Which of P, Q, G, T1 and T2 are needed: 10 electrons in 8 orbitals of formaldehyde oxide with the three bonds at C each 32° out of plane

Formaldehyde oxide (CH₂O₂, SMILES C=[O+][O-], with its heavy atoms numbered from the left), with the three bonds at C each 32° out of plane. Bond lengths in Å: C–O2 1.25; O2–O3 1.29; C–H4, C–H5 1.08. We keep 10 electrons in 8 atom-centred combinations of RHF/6-31G orbitals, and freeze the other 14. They are 1 = sp(C→H4), 2 = s(H4), 3 = sp(C→H5), 4 = s(H5), 5 = sp(C), 6 = p(O2), 7 = p(O3), 8 = p′(O3).

H = Σ h_pq E_pq + ½ Σ (pq|rs)(E_pq E_rs − δ_qr E_ps), where E_pq = a_p†a_q + b_p†b_q, and a and b annihilate up and down electrons. Our bounds are for this finite model, defined by these rounded integrals, with h_pq = h_qp, (pq|rs) = (qp|rs) = (rs|pq) and all others zero. Repulsion integrals under 6 were replaced by their mean field. All energies are in millihartree.
h11 = −3936, h22 = −3174, h33 = −3861, h44 = −2982, h55 = −3681, h66 = −3943, h77 = −4021, h88 = −3994, h12 = −396, h13 = −65, h14 = −87, h15 = 59, h16 = 29, h17 = 4, h18 = −13, h23 = −76, h24 = −27, h25 = 78, h26 = −3, h27 = −11, h28 = 16, h34 = −385, h35 = 106, h36 = 28, h37 = 25, h38 = 3, h45 = 77, h46 = 11, h47 = −7, h48 = −13, h56 = −115, h57 = −3, h58 = −18, h67 = −1, h68 = −112, h78 = −2
(11|11) = 812, (11|22) = 488, (11|33) = 617, (11|44) = 366, (11|55) = 598, (11|66) = 348, (11|77) = 239, (11|88) = 233, (22|22) = 820, (22|33) = 364, (22|44) = 286, (22|55) = 354, (22|66) = 280, (22|77) = 238, (22|88) = 232, (33|33) = 807, (33|44) = 485, (33|55) = 596, (33|66) = 346, (33|77) = 216, (33|88) = 213, (44|44) = 823, (44|55) = 354, (44|66) = 290, (44|77) = 179, (44|88) = 179, (55|55) = 664, (55|66) = 356, (55|77) = 226, (55|88) = 223, (66|66) = 845, (66|77) = 359, (66|88) = 365, (77|77) = 792, (77|88) = 711, (88|88) = 788
(12|12) = 12, (13|13) = 55, (14|14) = 6, (15|15) = 62, (23|23) = 6, (25|25) = 11, (34|34) = 12, (35|35) = 61, (45|45) = 11, (78|78) = 40
(11|12) = 8, (11|13) = 23, (11|14) = 23, (11|16) = 8, (11|24) = −6, (11|25) = −6, (11|34) = −17, (11|35) = −49, (11|45) = 21, (11|56) = −7, (22|12) = 21, (22|13) = 24, (22|14) = 10, (22|15) = −24, (22|23) = −21, (22|24) = −9, (22|25) = −48, (22|27) = −6, (22|35) = −39, (33|12) = −16, (33|13) = 22, (33|15) = −48, (33|16) = 6, (33|23) = 22, (33|24) = −6, (33|25) = 19, (33|34) = 6, (33|36) = 6, (33|37) = 7, (33|56) = −7, (44|13) = 23, (44|14) = −23, (44|15) = −40, (44|23) = 10, (44|24) = −11, (44|34) = 20, (44|35) = −26, (44|45) = −48, (55|12) = −11, (55|13) = −12, (55|14) = 20, (55|15) = 14, (55|23) = 19, (55|25) = 22, (55|34) = −12, (55|35) = 13, (55|45) = 23, (55|56) = −6, (55|58) = 7, (66|13) = −17, (66|15) = −14, (66|16) = −6, (66|35) = −13, (66|36) = −8, (66|56) = −17, (66|58) = 6, (66|68) = −14, (77|13) = −11, (77|23) = −6, (77|27) = −7, (77|35) = −12, (77|58) = 6, (88|13) = −11, (88|27) = −6, (88|35) = −11, (88|58) = 6, (88|68) = −6
(12|35) = −6, (13|15) = −22, (13|25) = −8, (13|35) = −21, (13|45) = −7, (14|15) = 10, (15|34) = −6, (15|35) = 10, (15|45) = 12, (23|35) = 9, (25|35) = 12

We want the energy E of the lowest singlet to within 2. In which order should the standard conditions be added, and which make others redundant? The variational 2-RDM (two-electron reduced density matrix) lower bound, or bootstrap, is a semidefinite program. Its unknowns are the one- and two-body moments (expectation values), and it minimizes ⟨H⟩ under conditions that the true state meets. The moments that it finds, the minimizer, need not be those of any state. They can be taken real, and averaged over spin rotations. They obey the sum rules ⟨N⟩ = 10, ⟨E_pq N⟩ = 10⟨E_pq⟩ and ⟨S²⟩ = 0, with ⟨b_p†a_q S₊⟩ = 0 since S₊ = Σ a_p†b_p annihilates a singlet. The usual conditions are ⟨O†O⟩ ≥ 0 for every O that removes two electrons (the P condition), adds two (Q) or moves one (G), and each splits into a singlet and a triplet block by the spin of O. We start with P alone. We leave aside doublet T2, which is by far the largest block. At each step we try several further conditions, and keep the cheapest that meets the target, or else the cheapest that gains at least two thirds as much as the best.

For orbital 1, say, α1 = a1†a1, β1 = b1†b1, α1′ = 1 − α1, n1 = E11, m1 = 2 − n1, q1 = n1 − 1, S1 is its spin, and z1 and s1 project on zero and single occupation. A configuration lists the number of electrons in each orbital. The upper bound comes from a trial state, here the lowest singlet eigenvector, at −23077.040. Its main configurations, with their weights rounded down, are 11111122 14.7%, 11111221 9.8%, 11201122 7.7%, 20111122 7.6%, 11201221 4.8%, 20111221 4.4%. Numbers are computed in floating point unless they are called proved. Proved bounds are rounded outwards. Unproved energies and gains can be off by 1 in their last digit, as we round them so that they add up. Working uses the printed numbers, an expectation value given without working uses the unrounded moments, and a 0 may be a small number rounded.

Step 1. P alone gives −31532.246, which leaves a gap of 8455.206. We show a few of the moments, rounded, in units of 10⁻³. We mostly pick ones that differ a lot from the trial state's, or that a test below depends on.
moment | meaning | trial state | minimizer
z7 | p(O3) empty | 0 | −1656
m7q8 | holes in p(O3) times excess electrons in p′(O3) | 5 | 5292
q3m7 | excess electrons in sp(C→H5) times holes in p(O3) | 2 | −6515
q3q8 | excess electrons in sp(C→H5) times excess electrons in p′(O3) | 112 | 6459
S3·S7 | spin correlation of sp(C→H5) and p(O3) | 0 | −1010
E31 | an electron from sp(C→H4) to sp(C→H5) | 2 | 1885
E43 | an electron from sp(C→H5) to s(H5) | 949 | 1296
Against the trial state, the minimizer changes the terms of H that move no electrons by −7686.07. Among the others, it saves most on moving an electron from sp(C→H4) to sp(C→H5) (−619.79), then an electron from sp(C→H5) to s(H5) (−228.85), then an electron from s(H4) to sp(C→H5) (−186.02).

To find the numbered tests, we scan thousands of simple inequalities at the minimizer, and pick a few that it breaks, favouring short ones with a large estimated gain.

(1) X = q8 − m7 − 1, the electrons in p(O3) and p′(O3) less 4, takes integer values, so X² ≥ X.
⟨X⟩ = ⟨q8 − m7 − 1⟩ = 1318 − (−656) − 1000 = 974
⟨X²⟩ = ⟨2 + 3 m7 − 2 q8 + 2 z7 − s8 − 2 m7q8⟩ = 2000 + 3(−656) − 2(1318) + 2(−1656) − 2318 − 2(5292) = −18818
⟨½X(X − 1)⟩ = ½(−18818) − ½(974) = −9896, which is impossible. The trial state gives 414.

(2) This tests the spins and occupations of sp(C→H5) and p(O3) with the G operators u = α3, v = β7 and w = β8′.
⟨u†u⟩ = ⟨α3⟩ = ⟨½ + ½ q3⟩ = 500 + ½(1508) = 1254
⟨v†v⟩ = ⟨β7⟩ = ⟨1 − ½ m7⟩ = 1000 − ½(−656) = 1328
⟨w†w⟩ = ⟨β8′⟩ = ⟨½ − ½ q8⟩ = 500 − ½(1318) = −159, which is already impossible
⟨u†v⟩ = ⟨α3 − α3β7′⟩ = ⟨½ + ½ q3 − ¼ m7 − ¼ q3m7 − ⅓ S3·S7⟩ = 500 + ½(1508) − ¼(−656) − ¼(−6515) − ⅓(−1010) ≈ 3383
⟨u†w⟩ = ⟨α3 − α3β8⟩ = ⟨¼ + ¼ q3 − ¼ q8 − ¼ q3q8 + ⅓ S3·S8⟩ = 250 + ¼(1508) − ¼(1318) − ¼(6459) + ⅓(−861) ≈ −1604
⟨v†w⟩ = ⟨1 − β7′ − β8 + β7′β8⟩ = ⟨½ − ¼ m7 − ½ q8 + ¼ m7q8 − ⅓ S7·S8⟩ = 500 − ¼(−656) − ½(1318) + ¼(5292) − ⅓(0) = 1328
For O = u − v + w, ⟨O†O⟩ = 1254 + 1328 + (−159) − 2(3383) + 2(−1604) − 2(1328) = −10207, which is impossible. The trial state gives 437.

Erdahl's T1 condition is ⟨O†O + OO†⟩ ≥ 0 for any sum O of products of three annihilators. The three-body terms cancel. T2 is like T1, but for products of a creator followed by two annihilators. Doublet or quartet limits O to that spin.
A condition's cost is its number of Lagrange multipliers: one for an equation or inequality, and r(r + 1)/2 for each spin block with r rows, which makes 6304 for P, Q and G. Its least eigenvalue is that of its matrix at the current minimizer, in the moments' units, with a row for each distinct product of operators. Its gain is the rise in the bound when we add it and solve again.
condition | cost | least eigenvalue | gain
singlet Q | 666 | −3998 | 5680.267
triplet Q | 406 | −1500 | 5290.613
singlet G | 2080 | −19989 | 8374.470
triplet G | 2080 | −9995 | 6493.293
doublet T1 | 14196 | −3999 | 7406.569
quartet T1 | 1596 | −1500 | 5125.600
quartet T2 | 25200 | −9996 | 7928.076
We keep singlet Q, and the gap falls to 2774.939.

Step 2.
moment | meaning | trial state | minimizer
m7q8 | holes in p(O3) times excess electrons in p′(O3) | 5 | 2920
q3m7 | excess electrons in sp(C→H5) times holes in p(O3) | 2 | −4009
q6m7 | excess electrons in p(O2) times holes in p(O3) | 2 | 1550
S3·S7 | spin correlation of sp(C→H5) and p(O3) | 0 | 1002
E32 | an electron from s(H4) to sp(C→H5) | −2 | 13

(3) This tests the spins and occupations of p(O2), p(O3) and p′(O3) with the T1 operators u = a6a7b8 and v = a6b7a8, writing (u,v) for ⟨u†v + vu†⟩.
(u,u) = ⟨α6α7β8 + α6′α7′β8′⟩ = ⟨¼ + ¼ q6 + ¼ q8 − ¼ q6m7 + ¼ q6q8 − ¼ m7q8 + ⅓ S6·S7 − ⅓ S6·S8 − ⅓ S7·S8⟩ = 250 + ¼(58) + ¼(947) − ¼(1550) + ¼(−1419) − ¼(2920) + ⅓(−387) − ⅓(−356) − ⅓(−730) = −738, which is already impossible
(v,v) = ⟨α6β7α8 + α6′β7′α8′⟩ = ⟨¼ + ¼ q6 + ¼ q8 − ¼ q6m7 + ¼ q6q8 − ¼ m7q8 − ⅓ S6·S7 + ⅓ S6·S8 − ⅓ S7·S8⟩ = 250 + ¼(58) + ¼(947) − ¼(1550) + ¼(−1419) − ¼(2920) − ⅓(−387) + ⅓(−356) − ⅓(−730) ≈ −717, which is already impossible
(u,v) = ⟨−a7†b8†b7a8⟩ = ⟨⅔ S7·S8⟩ = ⅔(−730) ≈ −487
For O = u + v, (O,O) = −738 + (−717) + 2(−487) = −2429, which is impossible. The trial state gives 997.

(4) This tests the amplitude for moving an electron from p(O2) to p′(O3) with the Q operators u = b7†b8† and v = b6†b7†.
⟨u†u⟩ = ⟨β7′β8′⟩ = ⟨¼ m7 − ¼ m7q8 + ⅓ S7·S8⟩ = ¼(1) − ¼(2920) + ⅓(−730) ≈ −973, which is already impossible
⟨v†v⟩ = ⟨β6′β7′⟩ = ⟨¼ m7 − ¼ q6m7 + ⅓ S6·S7⟩ = ¼(1) − ¼(1550) + ⅓(−387) ≈ −516, which is already impossible
⟨u†v⟩ = ⟨b8†b6β7′⟩ = ⟨⅙ E86m7 + ⅙ E87E76⟩ = ⅙(327) + ⅙(327) = 109
For O = 4u − v, ⟨O†O⟩ = 16(−973) + (−516) − 8(109) = −16956, which is impossible. The trial state gives 0.8.

condition | cost | least eigenvalue | gain
triplet Q | 406 | −999 | 2601.559
singlet G | 2080 | −3999 | 2747.643
triplet G | 2080 | −1285 | 1846.758
doublet T1 | 14196 | −985 | 2520.054
quartet T1 | 1596 | −1475 | 2536.546
quartet T2 | 25200 | −1948 | 2695.978
We keep triplet Q, and the gap falls to 173.380.

Step 3.
moment | meaning | trial state | minimizer
q1q3 | excess electrons in sp(C→H4) times excess electrons in sp(C→H5) | 4 | −418
q1q4 | excess electrons in sp(C→H4) times excess electrons in s(H5) | 0 | 412
q1q5 | excess electrons in sp(C→H4) times excess electrons in sp(C) | −26 | −447
q2q5 | excess electrons in s(H4) times excess electrons in sp(C) | 15 | 429
E51 | an electron from sp(C→H4) to sp(C) | 58 | 30

(5) This tests the amplitude for moving two electrons from sp(C→H4) and sp(C) to s(H4) and p(O2) with the T1 operators u = a1a5b5, v = a2a5b5 and w = a2b5a6.
(u,u) = ⟨α1α5β5 + α1′α5′β5′⟩ = ⟨½ − ½ s5 + ½ q1q5⟩ = −115, which is already impossible
(v,v) = ⟨α2α5β5 + α2′α5′β5′⟩ = ⟨½ − ½ s5 + ½ q2q5⟩ = 323
(w,w) = ⟨α2β5α6 + α2′β5′α6′⟩ = ⟨¼ + ¼ q2q5 + ¼ q2q6 + ¼ q5q6 − ⅓ S2·S5 + ⅓ S2·S6 − ⅓ S5·S6⟩ = 411
(u,v) = ⟨−a2†a1 + a2†a1α5 + a2†a1β5⟩ = ⟨½ E21q5⟩ = 72
(u,w) = ⟨−a2†a6†a5a1⟩ = ⟨−⅙ E21E65 + ⅙ E61E25⟩ = −93
(v,w) = ⟨a6†a5 − a6†a5α2 − a6†a5β5⟩ = ⟨−⅙ E65 + ½ E65m5 − ⅙ E65q2 + ⅙ E25E62⟩ = 9
For O = 4u − v + w, (O,O) = 16(−115) + 323 + 411 − 8(72) + 8(−93) − 2(9) = −2444, which is impossible. The trial state gives 976.

(6) An orbital that is empty or doubly occupied acts as a spin ½ (Anderson's pseudospin), which adding a pair flips. W = ¼[(n2 − 1)(n5 − 1) − (E25² + E52²)] is a product of the pseudospins of s(H4) and sp(C). It is ¼ or −¾ if neither is singly occupied, and otherwise 0. So W ≤ ¼(1 − s5).
⟨¼(1 − s5) − W⟩ = ⟨¼ − ¼ s5 − ¼ q2q5 + ½ E52²⟩ = 250 − ¼(784) − ¼(429) + ½(−10) ≈ −58, which is impossible. The trial state gives 59.

condition | cost | least eigenvalue | gain
singlet G | 2080 | −735 | 159.515
triplet G | 2080 | −41 | 15.270
doublet T1 | 14196 | −185 | 146.963
quartet T1 | 1596 | −139 | 54.042
quartet T2 | 25200 | −201 | 148.648
The last addition has cut the gain of triplet G from 1846.758 to 15.270. We keep singlet G, and the gap falls to 13.865.

Step 4.
moment | meaning | trial state | minimizer
S1·S2 | spin correlation of sp(C→H4) and s(H4) | −427 | −444
S1·S5 | spin correlation of sp(C→H4) and sp(C) | 16 | 42
S2·S4 | spin correlation of s(H4) and s(H5) | 9 | 34
S3·S5 | spin correlation of sp(C→H5) and sp(C) | 16 | 43
E51 | an electron from sp(C→H4) to sp(C) | 58 | 59
Against the trial state, the minimizer changes the terms of H that move no electrons by −18.10. Among the others, it saves most on moving an electron from sp(C→H4) to sp(C) (−0.63), then an electron from p(O3) to s(H4) (−0.40), then two electrons from s(H4) and sp(C→H5) to sp(C) (−0.40).

(7) This tests the amplitude for moving an electron from s(H4) to sp(C) with the T1 operators u = a1a2b5, v = a1a5b5 and w = b1a2a5.
(u,u) = ⟨α1α2β5 + α1′α2′β5′⟩ = ⟨¼ + ¼ q1q2 + ¼ q1q5 + ¼ q2q5 + ⅓ S1·S2 − ⅓ S1·S5 − ⅓ S2·S5⟩ = 1
(v,v) = ⟨α1α5β5 + α1′α5′β5′⟩ = ⟨½ − ½ s5 + ½ q1q5⟩ = 113
(w,w) = ⟨β1α2α5 + β1′α2′α5′⟩ = ⟨¼ + ¼ q1q2 + ¼ q1q5 + ¼ q2q5 − ⅓ S1·S2 − ⅓ S1·S5 + ⅓ S2·S5⟩ = 268
(u,v) = ⟨−a5†a2 + a5†a2α1 + a5†a2β5⟩ = ⟨−⅓ E52 + ½ E52n5 + ⅙ E52q1 − ⅙ E12E51⟩ = −10
(u,w) = ⟨−a1†b5†b1a5⟩ = ⟨⅔ S1·S5⟩ = 28
(v,w) = ⟨a1†b5†b1a2⟩ = ⟨⅙ E52 + ⅙ E52q1 + ⅓ E12E51⟩ = 9
For O = 10u + v − w, (O,O) = 100(1) + 113 + 268 + 20(−10) − 20(28) − 2(9) = −297, which is impossible. The trial state gives 227.

(8) This tests the amplitude for moving two electrons from s(H4) to sp(C→H4) and sp(C) with the T2 operators u = b1†a1a2, v = b2†a1a5 and w = b5†a2a5.
(u,u) = ⟨α1β1′α2 + α1′β1α2′⟩ = ⟨½ s1 + ⅔ S1·S2⟩ = ½(591) + ⅔(−444) = −0.5, which is already impossible
(v,v) = ⟨α1β2′α5 + α1′β2α5′⟩ = ⟨¼ − ¼ q1q2 + ¼ q1q5 − ¼ q2q5 + ⅓ S1·S2 + ⅓ S1·S5 + ⅓ S2·S5⟩ = 250 − ¼(−391) + ¼(−29) − ¼(15) + ⅓(−444) + ⅓(42) + ⅓(−43) ≈ 188
(w,w) = ⟨α2α5β5′ + α2′α5′β5⟩ = ⟨½ s5 + ⅔ S2·S5⟩ = ½(746) + ⅔(−43) ≈ 344
(u,v) = ⟨−a5†b1†b2a2⟩ = ⟨−½ E12E52⟩ = −½(−35) = 17.5
(u,w) = ⟨a1†b5†b1a5⟩ = ⟨−⅔ S1·S5⟩ = −⅔(42) = −28
(v,w) = ⟨−a1†b5†b2a2⟩ = ⟨−½ E12E52⟩ = −½(−35) = 17.5
For O = 11u − v + w, (O,O) = 121(−0.5) + 188 + 344 − 22(17.5) + 22(−28) − 2(17.5) = −564.5, which is impossible. The trial state gives 329.

condition | cost | least eigenvalue | gain
triplet G | 2080 | −28 | 5.517
doublet T1 | 14196 | −17 | 10.770
quartet T1 | 1596 | −2.4 | 1.041
quartet T2 | 25200 | −28 | 11.606
We keep doublet T1, and the gap falls to 3.095.

Step 5. The unit is now 10⁻⁴.
moment | meaning | trial state | minimizer
S1·S4 | spin correlation of sp(C→H4) and s(H5) | −94 | −163
S2·S3 | spin correlation of s(H4) and sp(C→H5) | −90 | −157
S2·S4 | spin correlation of s(H4) and s(H5) | 89 | 161
E51 | an electron from sp(C→H4) to sp(C) | 581 | 585
E53 | an electron from sp(C→H5) to sp(C) | 806 | 812

condition | cost | least eigenvalue | gain
triplet G | 2080 | −32 | 0.737
quartet T1 | 1596 | −5.9 | 0.033
quartet T2 | 25200 | −32 | 1.413
We keep quartet T2, and the gap falls to 1.682.

That meets the target. Have later blocks made earlier ones redundant? We try without each, as long as one of P, Q and G stays whole to keep the moments bounded.
without | cost saved | gap
singlet P | 666 | 2.198
triplet P | 406 | 1.682
singlet Q | 666 | 5.588
triplet Q | 406 | 3.088
singlet G | 2080 | 20.900
doublet T1 | 14196 | 2.259
quartet T2 | 25200 | 3.095
We drop triplet P, the most costly that the target can spare.

without | cost saved | gap
singlet P | 666 | 2.198
singlet G | 2080 | 20.900
doublet T1 | 14196 | 2.259
quartet T2 | 25200 | 3.095
The target needs each of these.

T2′ extends T2 by letting each of its two squares add its own single annihilators, on any of the same orbitals, to O.
We are left with singlet P, singlet Q, triplet Q, singlet G, doublet T1 and quartet T2, which cost 43214 and leave 1.682. For comparison, P, Q and G leave 8.348, and all nine blocks leave 1.597. Adding all of T2′ to those, at a cost of 164856, would leave 0.177.

For the conditions that we kept, the Lagrange multipliers write H as a constant plus terms with nonnegative expectation values (a sum-of-squares certificate, too long to print). Rounding them and the trial state, checking in exact arithmetic and rounding the result outwards proves −23078.723 ≤ E ≤ −23077.040.
Evaluating the certificate in the trial state shows where the remaining gap is, rounded so as to add up: 0.040 in singlet P, 0.120 in singlet Q, 0.032 in triplet Q, 0.410 in singlet G, 0.486 in doublet T1 and 0.594 in quartet T2.